Consistent marginals for the spin-(2, 3/2) XXZ chain with a field along z

Each cell n ∈ ℤ has spins aₙ and bₙ of lengths 2 and 3/2 (ħ = 1), and

H = Σₙ [aˣₙbˣₙ + aʸₙbʸₙ + bˣₙaˣₙ₊₁ + bʸₙaʸₙ₊₁ + 2 (aᶻₙbᶻₙ + bᶻₙaᶻₙ₊₁) − 2.25 (aᶻₙ + bᶻₙ)].

Bound the ground-state energy per cell, e, by requiring a cluster's density matrix to look translation invariant.

Gaps and percentages come from the printed, rounded numbers, unless stated otherwise.

On the consecutive sites a₁, b₁, a₂, b₂ (written a₁…b₂), sharing each term equally among its copies gives

K = (1/2) (aˣ₁bˣ₁ + aʸ₁bʸ₁ + aˣ₂bˣ₂ + aʸ₂bʸ₂) + bˣ₁aˣ₂ + bʸ₁aʸ₂ + aᶻ₁bᶻ₁ + aᶻ₂bᶻ₂ + 2 bᶻ₁aᶻ₂ − (9/8) (aᶻ₁ + aᶻ₂ + bᶻ₁ + bᶻ₂),

whose translates add up to H. The lowest sectors of K begin at −13.7600 for total Sᶻ = 1 (56 states), −13.056 for 2 (46) and −12.274 for 3 (33). So e ≥ −13.7600 (bounds are verified and rounded outwards). Averaged over translations, the true state has the same reduced density matrix (marginal) on a₁b₁ and a₂b₂, and minimizing ⟨K⟩ under that condition raises the bound to −13.6609. To see what matters, each row below requires one more operator to have the same mean on all its copies in the cluster. Each was picked for its gain and simplicity, from up to 13 tried at that step.

operator | copies' means in the previous optimal density matrix | e ≥ | part of the full gain so far | lost if only this row is dropped (from unrounded values)
aᶻₙ | 1.978, 1.919 | −13.7010 | 60% | 64%
bᶻₙ | −1.424, −1.482 | −13.6668 | 94% | 8%
aˣₙbˣₙ + aʸₙbʸₙ | −0.64, −0.51 | −13.6610 | 99.9% | 6%

The multipliers of these conditions add terms that cancel between translates. Rounded, they give the certificate

K′ = 0.4 (aˣ₁bˣ₁ + aʸ₁bʸ₁) + 0.6 (aˣ₂bˣ₂ + aʸ₂bʸ₂) + bˣ₁aˣ₂ + bʸ₁aʸ₂ + aᶻ₁bᶻ₁ + aᶻ₂bᶻ₂ + 2 bᶻ₁aᶻ₂ + 1.1 aᶻ₁ − 3.35 aᶻ₂ − 0.4 bᶻ₁ − 1.85 bᶻ₂.

The lowest sectors of K′ begin at −13.66102 for total Sᶻ = 1, −13.637 for 2 and −13.494 for 3. So e ≥ −13.6611. The last row's −13.6610 uses the multipliers before rounding, and the full −13.6609 uses all the conditions, in separate certificates.

Matrix-product states of bond dimension χ give e ≤ −13.630 (χ = 2), −13.6448 (χ = 4), −13.64532 (χ = 8) and −13.64533 (χ = 16 to 32). The best product state found has −13.12500, so the correlation energy is about 0.52033. The table's three lower bounds impose no condition, equal means for the terms of H, and equal marginals. The gap from the third to −13.64533 is given relative to the correlation energy.

best cluster tried of each length | states | no condition | terms of H | marginals | gap | time
b₁a₂b₂ | 80 | −13.813 | −13.813 | −13.813 | 32% | 0.05 s
a₁…b₂ | 400 | −13.7600 | −13.6609 | −13.6609 | 3.0% | 0.2 s
b₁…b₃ | 1600 | −13.728 | −13.64619 | −13.64610 | 0.15% | 4 s

Hence −13.64610 ≤ e ≤ −13.64533. The lower bound comes from the marginals on b₁…b₃, by a separate certificate that is not printed. On b₁…b₃, operators outside H close 10% of the gap left at −13.64619.

uncertified mean | optimum on 4 spins | on 5 | trial state
aˣₙbˣₙ + aʸₙbʸₙ | −0.577 | −0.545 | −0.543
bˣₙaˣₙ₊₁ + bʸₙaʸₙ₊₁ | −0.577 | −0.545 | −0.543
aᶻₙbᶻₙ | −2.845 | −2.858 | −2.859
bᶻₙaᶻₙ₊₁ | −2.845 | −2.858 | −2.859
aᶻₙ | 1.946 | 1.951 | 1.952
bᶻₙ | −1.446 | −1.451 | −1.452

The optimum has entropy under 0.01 bits on a₁…b₂ but 0.35 on a₁b₁, a drop that no translation-invariant state can have. On b₁…b₃ the drop is 0.049 bits.

With coefficient g on O = aᶻₙ + bᶻₙ, equal marginals within b₁…b₃ and freshly optimized trial states with χ ≤ 16 give:

g | e ≥ | e ≤ | product state | gap | ⟨O⟩ at the optimum | in the trial state
−0.5625 | −12.80258 | −12.80158 | −12.28125 | 0.19% | 0.500 | 0.500
−1.125 | −13.08373 | −13.08283 | −12.56250 | 0.17% | 0.500 | 0.500
−2.25 | −13.64610 | −13.64533 | −13.12500 | 0.15% | 0.500 | 0.500
−3.375 | −14.20856 | −14.20783 | −13.68750 | 0.14% | 0.500 | 0.500
−4.5 | −14.77115 | −14.77033 | −14.25000 | 0.16% | 0.500 | 0.500